Weighted clusters for the spin-1 Heisenberg model on the maple-leaf lattice, J = (1, 1, 0.3)

Spins 1 sit on the infinite maple-leaf lattice (3⁴.6). Its 2D cell has six sites (A1 to A6), and A4(0,−1) is A4 shifted by (0,−1) cells. Each cell's 15 bonds form three symmetry classes:
class 1, J₁ = 1: A1–A2, A1–A5, A2–A5, A3–A4, A3–A6, A4–A6 (making triangles)
class 2, J₂ = 1: A1–A4(0,−1), A2–A6, A3–A5(−1,0) (making dimers)
class 3, J₃ = 0.3: A1–A3(1,0), A1–A6(0,−1), A2–A3, A2–A4(0,−1), A4–A5(−1,0), A5–A6 (making hexagons)
H = Σ J Sᵢ·Sⱼ counts each bond once, with ħ = 1. Bound the ground-state energy per site, e.

Bounds are rounded outwards (lower ones down, upper ones up). Unless stated otherwise, gaps and percentages come from the printed numbers.

Let c₁, c₂, c₃ be the means of ⟨S·S⟩ over each class. Then e = c₁ + 0.5 c₂ + 0.3 c₃. Adding angular momenta shows 2c₁ + c₂ ≥ −4 on a three-arm star (A1, A2, A5, A4(0,−1)), c₁ + c₂ + c₃ ≥ −3 on a triangle (A1, A5, A3(1,0)) and 3c₁ ≥ −3 on a triangle (A1, A2, A5). Multiplying by 0.2, 0.3 and 0.1 and summing gives e ≥ −2.0000.

Any state bounds e from above. These repeat a unit along the given cell vectors, perhaps with commuting or disjoint gates on top, so that interval arithmetic can evaluate them on the infinite lattice.
optimized unit | repeated by | e ≤
18 unentangled spins | (1,2) (1,−1) | −0.9358
18 spins with 45 commuting gates exp(−iθSᶻSᶻ), one a bond, in local axes | (1,2) (1,−1) | −1.1779
one 10-site and one 8-site cluster | (1,2) (1,−1) | −1.1900
one 10-site and one 8-site cluster joined by four 3-site and one 2-site gate | (1,2) (1,−1) | −1.2750

For Anderson's cluster bound, spread one cell's total couplings, 6 for c₁, 3 for c₂ and 1.8 for c₃, over the matching terms in a cluster, to make an operator W. Averaged over its symmetry copies, ⟨W⟩ = 6e in the ground state, so e ≥ λ/6 for its lowest eigenvalue λ. The weights can be tuned, and other terms added with weights that cancel over equivalent places, since neither changes that average. These are six of 44 clusters tried with tuned weights, each the best trade-off of bound and simplicity in its size range, except V, picked as a weaker contrast:
I, A1 with three of its five neighbours: A1, A3(1,0), A5, A2
II, A1 with four of its five neighbours: A1, A3(1,0), A5, A2, A4(0,−1)
III, A1 with its five neighbours and one further site: A1, A3(1,0), A5, A2, A4(0,−1), A6(0,−1), A3(0,−1)
IV, a class-2 bond with its six neighbours: A1, A4(0,−1), A2, A6(0,−1), A5, A3(0,−1), A3(1,0), A5(−1,−1)
V, a class-3 hexagon with two of its twelve neighbours: A1, A3(1,0), A2(1,0), A4(1,−1), A5(0,−1), A6(0,−1), A5, A3(1,−1)
VI, a class-2 bond with its six neighbours and two further sites: A1, A4(0,−1), A2, A6(0,−1), A5, A3(0,−1), A3(1,0), A5(−1,−1), A6, A2(0,−1)

The table has certified lower bounds on e, with the number of free weights in brackets. The gap is from a row's best bound to the best trial state's energy, relative to that energy's magnitude, 1.2750.
cluster | sites | bonds by class | equal weights | tuned weights | added pair terms | added four-site terms | gap | seconds
I | 4 | 3+1+1 | −1.8881 | −1.5294 (2) | −1.4522 (4) | none free | 14% | <0.1
II | 5 | 3+2+2 | −1.5090 | −1.4309 (4) | −1.4250 (10) | −1.4250 (13) | 12% | 0.1
III | 7 | 6+2+3 | −1.5649 | −1.3946 (8) | −1.3754 (22) | −1.3708 (43) | 7.5% | 2
IV | 8 | 6+3+4 | −1.4968 | −1.3768 (4) | −1.3637 (10) | −1.3621 (13) | 6.8% | 1
V | 8 | 2+2+6 | −2.4667 | −2.0550 (2) | −2.0486 (12) | −2.0477 (30) | 61% | 1
VI | 10 | 6+5+6 | −1.4016 | −1.3630 (6) | −1.3485 (20) | not run | 5.8% | 35
On VI, tuned weights close 30% of the gap from −1.4016 and added pair terms 11%. The 7 sites of III beat the 8 of V by 0.6769.

Number the sites of VI from 1 to 10. Each row's terms share its weight evenly.
for | terms | equal weight | mean in a ground state of that W | tuned weight
c₁ | 1–3, 2–4 | 2 | −0.975 | 2.26
c₁ | 1–5, 2–6 | 2 | −0.731 | 2.26
c₁ | 3–5, 4–6 | 2 | −0.469 | 1.48
c₂ | 1–2 | 0.6 | −0.883 | 1.76
c₂ | 3–9, 4–10 | 1.2 | −1.438 | 0.39
c₂ | 5–7, 6–8 | 1.2 | −1.505 | 0.85
c₃ | 1–4, 2–3 | 0.6 | −0.003 | 0.87
c₃ | 1–7, 2–8 | 0.6 | 0.105 | 0.65
c₃ | 5–9, 6–10 | 0.6 | −0.097 | 0.28
Equal weights let c₁ be −0.975 on 1–3 but −0.469 on the equivalent 3–5. Tuning gives these two terms the weights 1.1 and 0.74, and both means become −0.708 in a mixture of the tuned W's lowest states. For total Sᶻ = 0, 1, 2, 3, 4, W's lowest levels are −8.1780, −8.1532, −8.0715, −7.9455, −7.7212, and no other sector goes below the least of them. With these rounded weights, interval Cholesky factorization proves W ≥ −8.1780, so e ≥ −1.3630.

That optimum still tells apart operators that the lattice makes equivalent. Added terms equalize the sets (a), (b) and (c) in turn, each the best of up to four tried, using six of the 14 further free weights.
set | added terms | mean just before its turn | weight
(a) | S·S on 1–8, 2–7 | −0.377 | 0.19
(a) | S·S on 1–10, 2–9 | −0.340 | 0.2
(a) | S·S on 7–9, 8–10 | −0.747 | −0.39
(b) | (S·S)² on 1–8, 2–7 | 1.519 | 0.07
(b) | (S·S)² on 1–10, 2–9 | 1.516 | 0.06
(b) | (S·S)² on 7–9, 8–10 | 1.402 | −0.13
(c) | S·S on 1–6, 2–5 | 0.672 | 0.28
(c) | S·S on 1–9, 2–10 | 0.653 | −0.29
(c) | S·S on 3–7, 4–8 | 0.665 | 0.01
The nine earlier weights are now 2.24, 2.44, 1.32, 1.88, 0.43, 0.69, 1.07, 0.93, −0.2. With this rounding, W ≥ −8.0968, so e ≥ −1.3495, a gain of 0.0135. With unrounded weights, the three steps bring 86%, 11% and 3% of the gain. The table's −1.3485 comes from a separate certificate, with all 20 free weights tuned to seven decimals.

The best lower bound is the table's entry for VI with added pair terms, whose certificate isn't printed. So −1.3485 ≤ e ≤ −1.2750, which is 0.3392 to 0.4127 below the unentangled state's −0.9358. Diagonalizing 12 sites with periods (1,2) (1,0) gives an uncertified −1.3227.
uncertified mean | optimum of cluster VI | best trial state | difference × coefficient in e
c₁ | −0.7016 | −0.6566 | 0.0450
c₂ | −1.3454 | −1.2919 | 0.0268
c₃ | 0.0864 | 0.0917 | 0.0016
The last column adds up to 0.0734, which differs from cluster VI's gap of 0.0735 owing to rounding.

Retuning cluster IV, without added terms, at other values of J₂ gives these bounds, beside its uncertified means:
J₂ | e ≥ | c₁ | c₂ | c₃
0.25 | −1.1142 | −0.88 | 0.06 | −0.80
0.5 | −1.1401 | −0.86 | −0.49 | −0.52
0.75 | −1.2330 | −0.80 | −0.97 | −0.23
1.25 | −1.5546 | −0.65 | −1.53 | 0.19
1.5 | −1.7571 | −0.58 | −1.69 | 0.32
2 | −2.1994 | −0.48 | −1.82 | 0.36
Used as a trial state at another J₂, the original ground state has energy e + (0.5 c₂)(J₂ − 1), which can't be below that row's bound. Since e ≤ −1.2750, J₂ = 2 gives c₂ ≥ (−2.1994 + 1.2750)/0.5 ≥ −1.849 and J₂ = 0.5 gives c₂ ≤ (−1.1401 + 1.2750)/(−0.25) ≤ −0.539.